Forces and potentials from energy bounds for ¹Σg⁺, ³Σu⁺ and ¹Σu⁺ in BeHe₂⁶⁺ (line, R = 1 bohr)

Two electrons move in the continuum around fixed nuclei: He(1), Be and He(2) lie on a line in that order, with spacing R, where R = 1. In atomic units Ĥ = h₁ + h₂ + 1/r₁₂, with h = −∇²/2 − 2/r_He(1) − 4/r_Be − 2/r_He(2). Energies omit the nuclear repulsion, 2·8/1 + 4/2 = 18. The point group is D∞h, of whose rotations about the z axis only multiples of 45° are used to sort the states. In each of the sectors ¹Σg⁺ (totally symmetric), ³Σu⁺ (transforming like z) and ¹Σu⁺, the levels are E₀ ≤ E₁ ≤ …, with each multiplet counted once. What does an enclosure of E₀ prove about the exact state?

Bounds are rounded outwards (lower ones and ρ down, upper ones up), and the factor 2λ + 2c − s is rounded up. Relative widths come from the printed numbers.

Certified lower bounds on the levels of h include −12.024 (1σg), −6.891 (1σu), −6.036 (2σg), −3.875 (3σg), −3.169 (2σu) and −2.398 (3σu). Their sums bound the levels of Ĥ, as the repulsion is positive. Bazley's projection, 1/r₁₂ ≥ (Q r₁₂ Q)⁻¹ with Q spanned by the pairs of 43 orbitals, restores part of it:

sector | some low configurations without repulsion | Bazley's E₀ ≥ | Bazley's E₁ ≥
¹Σg⁺ | (1σg)² −24.048, 1σg 2σg −18.060, 1σg 3σg −15.899 | −21.908 | −16.939
³Σu⁺ | 1σg 1σu −18.915, 1σg 2σu −15.193, 1σg 3σu −14.422 | −17.907 | −14.552
¹Σu⁺ | 1σg 1σu −18.915, 1σg 2σu −15.193, 1σg 3σu −14.422 | −17.752 | −14.501

A normalized ψ of K correlated Gaussians has λ = ⟨Ĥ⟩ and r = (Ĥ − λ)ψ. Even with half its kinetic energy, h is certified to stay above −22. So with T the electrons' kinetic energy and any s > 0, Ĥ + c ≥ (T + s)/2 for c = 44 + s/2. Given ρ ≤ E₁ and μ ≥ ⟨r|(Ĥ + c)⁻¹|r⟩, the weighted Temple inequality bounds λ − E₀ by ε = μ(ρ + c)/(ρ − λ). Where Bazley's bound on E₀ is closer, ε is the distance to that. The part χ of ψ orthogonal to the exact state lies above ρ and has ⟨χ|Ĥ − E₀|χ⟩ ≤ ε, so ‖χ‖² ≤ b = ε/(ρ − λ) and ⟨χ|T|χ⟩ ≤ τ = 2ε + (2λ + 2c − s)b. By hydrogen's inequality ⟨χ|1/r|χ⟩ ≤ ‖χ‖‖∇χ‖, its 1/r₁₂ is at most √(bτ), and its Σ1/r over both electrons twice that. For an operator A ≥ 0, √⟨A⟩ obeys the triangle inequality, so the exact mean lies between the two values (√⟨ψ|A|ψ⟩ ± √⟨χ|A|χ⟩)², once the larger is divided by 1 − b. Each step is rounded outwards, with μ covering the rounding of λ, and each ± has one more unit in its last digit for the rounding of the root before it.

¹Σg⁺ has ρ = −16.939, s = 10 and c = 49. Some smaller bases give:

K | λ | μ | ε | b | τ | √(T in ψ) ± √τ | exact T
16 | −21.7199 | 0.00898 | 0.0603 | 0.0127 | 0.687 | 3.684 ± 0.830 | [8, 21]
32 | −21.72328 | 0.000966 | 0.00648 | 0.00136 | 0.0736 | 3.684 ± 0.273 | [11.6, 15.7]
64 | −21.723631 | 6.30×10⁻⁵ | 0.000423 | 8.85×10⁻⁵ | 0.00479 | 3.6835 ± 0.0694 | [13.0, 14.1]

At K = 128 (12 s), λ = −21.7236531 and μ = 4.19×10⁻⁶. Rounding up, ε = 0.0000281, b = 0.0000281/4.7846531 = 5.88×10⁻⁶, τ = 2·0.0000281 + 44.56·5.88×10⁻⁶ = 0.000319 and √(bτ) = 4.34×10⁻⁵.

A | mean in ψ | its root ± √(bound in χ) | exact mean | relative width
T | 13.56822 | 3.6835 ± 0.0180 | [13.43, 13.71] | 2.1%
1/r₁₂ | 2.164880 | 1.47135 ± 0.00660 | [2.145, 2.185] | 1.8%
Σ1/r_He(1) | 2.053343 | 1.43295 ± 0.00933 | [2.026, 2.081] | 2.7%
Σ1/r_Be | 7.310846 | 2.70386 ± 0.00933 | [7.26, 7.37] | 1.5%

³Σu⁺ has ρ = −14.552, s = 10 and c = 49. Some smaller bases give:

K | λ | μ | ε | b | τ | √(T in ψ) ± √τ | exact T
32 | −17.8928 | 0.00205 | 0.0142 | 0.00426 | 0.251 | 3.341 ± 0.502 | [8.0, 14.9]
64 | −17.89360 | 0.000167 | 0.00173 | 0.000518 | 0.0306 | 3.341 ± 0.176 | [10.0, 12.4]
128 | −17.893658 | 1.45×10⁻⁵ | 0.000150 | 4.49×10⁻⁵ | 0.00265 | 3.3411 ± 0.0516 | [10.82, 11.52]

At K = 256 (44 s), λ = −17.8936629 and μ = 2.57×10⁻⁶. Rounding up, ε = 0.0000265, b = 0.0000265/3.3416629 = 7.94×10⁻⁶, τ = 2·0.0000265 + 52.22·7.94×10⁻⁶ = 0.000468 and √(bτ) = 6.10×10⁻⁵.

A | mean in ψ | its root ± √(bound in χ) | exact mean | relative width
T | 11.16262 | 3.3411 ± 0.0218 | [11.01, 11.31] | 2.7%
1/r₁₂ | 0.992573 | 0.99628 ± 0.00783 | [0.977, 1.009] | 3.2%
Σ1/r_He(1) | 2.47740 | 1.5740 ± 0.0112 | [2.442, 2.513] | 2.9%
Σ1/r_Be | 5.03482 | 2.2438 ± 0.0112 | [4.98, 5.09] | 2.2%

¹Σu⁺ has ρ = −14.501, s = 10 and c = 49. Some smaller bases give:

K | λ | μ | ε | b | τ | √(T in ψ) ± √τ | exact T
32 | −17.7180 | 0.00224 | 0.0241 | 0.00750 | 0.443 | 3.377 ± 0.667 | [7.3, 16.5]
64 | −17.71884 | 0.000207 | 0.00222 | 0.000690 | 0.0408 | 3.377 ± 0.203 | [10.0, 12.9]
128 | −17.718914 | 1.79×10⁻⁵ | 0.000192 | 5.97×10⁻⁵ | 0.00353 | 3.3772 ± 0.0596 | [11.00, 11.82]

At K = 256 (46 s), λ = −17.7189194 and μ = 2.81×10⁻⁶. Rounding up, ε = 0.0000302, b = 0.0000302/3.2179194 = 9.39×10⁻⁶, τ = 2·0.0000302 + 52.57·9.39×10⁻⁶ = 0.000555 and √(bτ) = 7.22×10⁻⁵.

A | mean in ψ | its root ± √(bound in χ) | exact mean | relative width
T | 11.40526 | 3.3772 ± 0.0237 | [11.24, 11.57] | 2.9%
1/r₁₂ | 1.128597 | 1.06235 ± 0.00851 | [1.110, 1.147] | 3.3%
Σ1/r_He(1) | 2.46637 | 1.5705 ± 0.0122 | [2.428, 2.505] | 3.1%
Σ1/r_Be | 5.09682 | 2.2576 ± 0.0122 | [5.04, 5.16] | 2.4%

The total energy E is E₀ ∈ [λ − ε, λ] plus the centres' own 18. The virial theorem gives the force on a uniform stretch, −R dE/dR = E + ⟨T⟩:

state | E | E + ⟨T⟩ | dE/dR | the frame tends to
¹Σg⁺ | [−3.7237, −3.7236] | [9.7063, 9.9864] | [−9.99, −9.70] | expand
³Σu⁺ | [0.1063, 0.1064] | [11.1163, 11.4164] | [−11.42, −11.11] | expand
¹Σu⁺ | [0.2810, 0.2811] | [11.5210, 11.8511] | [−11.86, −11.52] | expand

The exact means are ordered (with overlapping ones in braces) as follows.
T: {³Σu⁺, ¹Σu⁺} < ¹Σg⁺
1/r₁₂: ³Σu⁺ < ¹Σu⁺ < ¹Σg⁺
Σ1/r_He(1): ¹Σg⁺ < {¹Σu⁺, ³Σu⁺}
Σ1/r_Be: {³Σu⁺, ¹Σu⁺} < ¹Σg⁺